Stretching zero-point energy of nitroethylene

Consider the 7 bonds of nitroethylene (SMILES C=C[N+](=O)[O-]), with the dihedral O–N–C–C near 0°, leaving out all other motion: 1 is N–O (1.219 Å, a = 2.56 Å⁻¹); 2 is N–O (1.221 Å, a = 2.53 Å⁻¹); 3 is C–N (1.472 Å, a = 2.07 Å⁻¹); 4 is C–C (1.329 Å, a = 1.85 Å⁻¹); 5 is C–H (1.089 Å, a = 1.9 Å⁻¹); 6 is C–H (1.092 Å, a = 1.89 Å⁻¹); 7 is C–H (1.092 Å, a = 1.9 Å⁻¹). With Δrᵢ a bond's extension and aᵢ its Morse parameter, let xᵢ = aᵢΔrᵢ ∈ ℝ, pᵢ = −i∂/∂xᵢ and yᵢ = 1 − exp(−xᵢ). Wilson's kinetic matrix and B3LYP/def2-SVP force constants, rounded and without couplings under 0.4%, give symmetric matrices g and f. In cm⁻¹, H = p·gp + y·fy, with

p·gp = 14.8p₁² + 14.5p₂² + 11.2p₃² + 9.62p₄² + 65.5(p₅² + p₇²) + 64.8p₆² − 9.1p₁p₂ − 6.1p₁p₃ − 5.4p₂p₃ − 5.5p₃p₄ − 4.1p₃p₅ − 6p₄p₅ − 4.9p₄p₆ − 5(p₄p₇ + p₆p₇),
y·fy = 43300y₁² + 44200y₂² + 25500y₃² + 74100y₄² + 40400y₅² + 40300y₆² + 39800y₇² + 11000y₁y₂ + 7500y₁y₃ − 970y₁y₄ + 8200y₂y₃ − 760y₂y₄ + 7000y₃y₄ − 880y₃y₆ + 700y₄y₆.

Bound its lowest eigenvalue E. All claims are about this model, not about experiment.

Bounds, including any figure marked "at least", are rounded outwards (lower ones down, upper ones up); within lower bounds, ε and d·η/2 are rounded up, and the bonds' energies down. The percentages below come from the printed numbers.

Uncoupled, each bond would be a Morse oscillator with energy √(gᵢᵢfᵢᵢ) − gᵢᵢ/4, in all 796.825 + 796.937 + 531.616 + 841.895 + 1610.339 + 1599.795 + 1598.215 = 7775.622. Since |2gᵢⱼpᵢpⱼ| ≤ ε(gᵢᵢpᵢ² + gⱼⱼpⱼ²) for ε = |gᵢⱼ|/√(gᵢᵢgⱼⱼ), and likewise for f, paying for the cross terms leaves the shares (0.452, 0.477, 0.21, 0.416, 0.804, 0.862, 0.861) of the gᵢᵢ and (0.752, 0.744, 0.669, 0.896, 1, 0.979, 1) of the fᵢᵢ. So E ≥ 465.04 + 475.18 + 199.72 + 514.46 + 1445.44 + 1470.55 + 1484.08 = 6054.47, and with one quantum in bond 3 the next level is at least 6450.38.

Completing a square with any vector field F(x) gives p·gp ≥ div F − F·g⁻¹F. Take F = N(y − η) for a matrix N with diagonal d, so that div F = Σdᵢ(1 − yᵢ), and put η = f⁻¹d/2. What remains is a quadratic form, and

E ≥ tr N − d·η/2 whenever f − Nᵀg⁻¹N ⪰ 0.

For N = diag(584.6, 597.8, 298.9, 533.4, 1479.8, 1509.1, 1507.7) that matrix has the pivots 14400, 11200, 14200, 36100, 3510, 3220, 7.57, and E ≥ 6511.3 − 46.85. The choice N = √(gf) makes the matrix vanish. Its trace is half the sum of the harmonic frequencies 915.1, 1415.2, 1656.8, 1714.2, 3177.6, 3264.3, 3292.0, which before their rounding is at least 7717.72. It has d = (770.60, 771.68, 493.42, 829.33, 1624.85, 1614.57, 1613.28) and η = (0.00743, 0.00720, 0.00705, 0.00525, 0.0201, 0.0201, 0.0203), whose unrounded values give d·η/2 ≤ 58.45.

From above, take the product of exp(−bᵢ(1 − mᵢ)xᵢ + bᵢyᵢ), with b = (54.09, 55.21, 47.72, 87.77, 24.84, 24.94, 24.65) and means ⟨y⟩ = m = (0.00769, 0.00742, 0.00777, 0.00532, 0.0201, 0.0201, 0.0203). Its energy is 3859.45 (kinetic) + 3858.96 (variances) + 59.34 (m·fm). Ritz's method multiplies it by polynomials in y. Each distance below is to the best opposite bound, 7659.27 or 7659.74, relative to the anharmonic correction 58.45.

method | bound | distance | time
N diagonal | ≥ 6464.45 | 2040% | 30 ms
N on bonds that meet (25 entries) | ≥ 7627.4 | 55% | 50 ms
N full (49 entries) | ≥ 7659.27 | 0.80% | 30 ms
degree 0 (1 function) | ≤ 7777.8 | 203% | 50 ms
degree 2 (36 functions) | ≤ 7669.5 | 18% | 50 ms
degree 4 (330 functions) | ≤ 7660.7 | 2.4% | 60 ms
degree 6 (1716 functions) | ≤ 7659.83 | 0.96% | 100 ms
degree 8 (6435 functions) | ≤ 7659.74 | 0.80% | 300 ms

Temple's inequality cannot start, since 6450.38 is 1210 below the trial energy. So 7659.27 ≤ E ≤ 7659.74 for nitroethylene, and the uncoupled value is too high by at least 110.

Forcing some entries of N to zero, and maximizing its trace again, shows what the 5 kinds of pair with the largest |NᵢⱼNⱼᵢ| are worth; the loss is the fall in the lower bound. Couplings are relative to the geometric mean of the diagonal, and the correlation of the y's is the Ritz state's.

pairs | bonds | in g | in f | correlation | loss
(1,2) | N–O, N–O | −0.311 | 0.126 | −0.215 | 160
(4,5) | C–C, C–H | −0.120 | 0 | −0.058 | 130
(3,4) | C–N, C–C | −0.265 | 0.081 | −0.178 | 110
(4,7) | C–C, C–H | −0.100 | 0 | −0.048 | 100
(1,3) | N–O, C–N | −0.237 | 0.113 | −0.175 | 100

For other masses, recalculate the full N, and the Ritz value at degree 8 with b and m adapted to the new g. A deuteron on bond 5 makes g₅₅ = 35.33 and 7230.28 ≤ E ≤ 7230.75. A deuteron on bond 6 makes g₆₆ = 34.95 and 7235.15 ≤ E ≤ 7235.62. A deuteron on bond 7 makes g₇₇ = 35.33 and 7235.63 ≤ E ≤ 7236.10. In this model deuterium therefore prefers bond 5 (C–H), by at least 4.4 cm⁻¹.

Gaps and ratios use the printed bounds unless stated. Intermediate decimals and uncertified values are each rounded from full precision. The final lower bound is that of the full N, kept to eight decimals.